Klein–Gordon levels of a spinless particle in the Hulthén potential, from both sides

In the continuum in two dimensions (ħ = c = 1, unit mass), (E − V)²ψ = (1 − ∇²)ψ with V = −0.0225/(e^(0.05r) − 1). The less singular solution is taken at r = 0. Bound the lowest positive E for |m| = 1 and |m| = 2. Errors are relative to the binding energy 1 − E.

Bounds are rounded outwards (lower ones down, upper ones up). Errors come from the printed numbers.

In each sector, and for any φ(r), completing a square gives 1 − ∇² ≥ M = 1 + φ′ + (2|m| + 1)φ/r − φ². A solution needs (E − V)² ≥ M somewhere, and V ≤ 0, so E ≥ inf L with L = V + √M. From above, a trial energy E < 1 is at or above the level once ⟨(E − V)²⟩ ≥ 1 + ⟨p²⟩ in some state, so any reduced radial function u gives E ≤ ⟨V⟩ + √(1 + ⟨p²⟩ − ⟨V²⟩ + ⟨V⟩²). From a simple start, and with coefficients from convex optimization, each step adds the term that does best and can be rounded and proved in interval arithmetic, with near ties going to the shorter formula. A few of the others, picked by rank, are compared with it, using unrounded and uncertified optima. The tables give L at a few radii, the lower bound's error, and the time to round and prove it. Errors are measured from the middle of a validated node count's interval.

Take |m| = 1. As V ≥ −0.45/r, N = ½ + √(1 − 0.2025) ≈ 1.39303 gives E ≥ N/√(N² + 0.2025) ≥ 0.9515 (29%).
1. With φ = 0.2/r + 0.284, M = 0.36/r² + 0.7384/r + 0.919344 and L ≥ 0.9588, tightest at r ≈ 2.8 and ∞.
2. Adding r/(20 + r) removes 85% of the error. That gain would be 96% as large with e^(−0.05r) and 52% with e^(−0.5r). With φ = 0.107/r + 0.313 − 0.04r/(20 + r), M = 0.202551/r² + 0.872018/r + 0.902031 − 0.15144/(20 + r) + 0.02504r/(20 + r) + 0.04r/(20 + r)² − 0.0016r²/(20 + r)² and L ≥ 0.96176, tightest at r ≈ 4.1.
3. Adding r e^(−0.05r) removes 99% of the error. That gain would be 99% as large with e^(−0.1r) and 54% with r/(1 + r). With φ = 0.10698/r + 0.30727 − 0.0352r/(20 + r) + 0.001413r e^(−0.05r), φ′ + 3φ/r = 0.21396/r² + 0.92181/r − 0.0352(80 + 3r)/(20 + r)² + 0.00007065(80 − r)e^(−0.05r) and L ≥ 0.9622605, tightest at r ≈ 2.0 and 7.3.
4. Adding r/√(100 + r²) removes 67% of the error. That gain would be 58% as large with r e^(−0.5r) and 2.6% with r e^(−r). With φ = 0.10701/r + 0.30715 − 0.0303r/(20 + r) + 0.00174r e^(−0.05r) − 0.004744r/√(100 + r²), φ′ + 3φ/r = 0.21402/r² + 0.92145/r − 0.0303(80 + 3r)/(20 + r)² + 0.000087(80 − r)e^(−0.05r) − 0.004744(400 + 3r²)/(100 + r²)^(3/2) and L ≥ 0.9622656, tightest at r ≈ 0.90, 3.9 and 9.7.
A node count gives 0.962268064 < E < 0.962268066.
step | L(1) | L(2.9) | L(5.5) | L(9.3) | L(20) | error | time
1 | 0.9816 | 0.9589 | 0.9611 | 0.9634 | 0.9653 | 9.2% | 60 ms
2 | 0.96496 | 0.96195 | 0.96187 | 0.96259 | 0.96413 | 1.3% | 0.1 s
3 | 0.9622723 | 0.9622625 | 0.9622625 | 0.9622653 | 0.962521 | 0.020% | 0.3 s
4 | 0.9622659 | 0.9622663 | 0.9622666 | 0.9622657 | 0.962414 | 0.0065% | 0.5 s
u = r^(3/2) e^(−0.33r) has ⟨p²⟩ = 0.1089, ⟨V⟩ ≈ −0.0883166 and ⟨V²⟩ ≈ 0.0126724, so the root is about 1.0507271 and E ≤ 0.96242 (0.40%). u = r^1.39 e^(−0.305r) has ⟨p²⟩ ≈ 0.108658253, ⟨V⟩ ≈ −0.088070167 and ⟨V²⟩ ≈ 0.013203682, so the root is about 1.050338481 and E ≤ 0.96226832 (0.00068%). The Schrödinger level, near 0.96562 with its rest mass, is too high by about 8.9%.

Take |m| = 2. As V ≥ −0.45/r, N = ½ + √(4 − 0.2025) ≈ 2.44872 gives E ≥ N/√(N² + 0.2025) ≥ 0.98353 (144%).
1. With φ = 0.6/r + 0.13, M = 2.04/r² + 0.494/r + 0.9831 and L ≥ 0.99142, tightest at r ≈ 9.9 and ∞.
2. Adding r e^(−0.05r) removes 90% of the error. That gain would be 99% as large with r/(400 + r²). With φ = 0.34/r + 0.117 + 0.00541r e^(−0.05r), M = 1.2444/r² + 0.50544/r + 0.986311 + 0.0287812e^(−0.05r) − 0.00153644r e^(−0.05r) − 0.0000292681r²e^(−0.1r) and L ≥ 0.99306, tightest at r ≈ 8.3 and 22.
3. Adding 1/(50 + r) removes 77% of the error. That gain would be 89% as large with e^(−0.5r). With φ = 0.08/r + 0.116 + 0.0017r e^(−0.05r) + 2.77/(50 + r), φ′ + 5φ/r = 0.32/r² + 0.58/r + 0.000085(120 − r)e^(−0.05r) + 5.54(125 + 2r)/(r(50 + r)²) and L ≥ 0.993201, tightest at r ≈ 18.
A node count gives 0.99324211 < E < 0.99324212.
step | L(5) | L(10) | L(16) | L(25) | L(40) | error | time
1 | 0.99944 | 0.99143 | 0.99255 | 0.99402 | 0.99484 | 27% | 50 ms
2 | 0.99464 | 0.99311 | 0.99314 | 0.99309 | 0.99370 | 2.7% | 0.1 s
3 | 0.993230 | 0.993233 | 0.993204 | 0.993258 | 0.993558 | 0.61% | 0.2 s
u = r^(5/2) e^(−0.18r) has ⟨p²⟩ = 0.0324, ⟨V⟩ ≈ −0.02268546 and ⟨V²⟩ ≈ 0.00076121, so the root is about 1.01594952 and E ≤ 0.993265 (0.34%). u = r^2.37 e^(−0.166r) has ⟨p²⟩ ≈ 0.03068410, ⟨V⟩ ≈ −0.02185926 and ⟨V²⟩ ≈ 0.00072680, so the root is about 1.01510351 and E ≤ 0.9932443 (0.032%).

Without the node counts, the best bounds above put the step from one of these levels to the next between 0.030932 and 0.030979.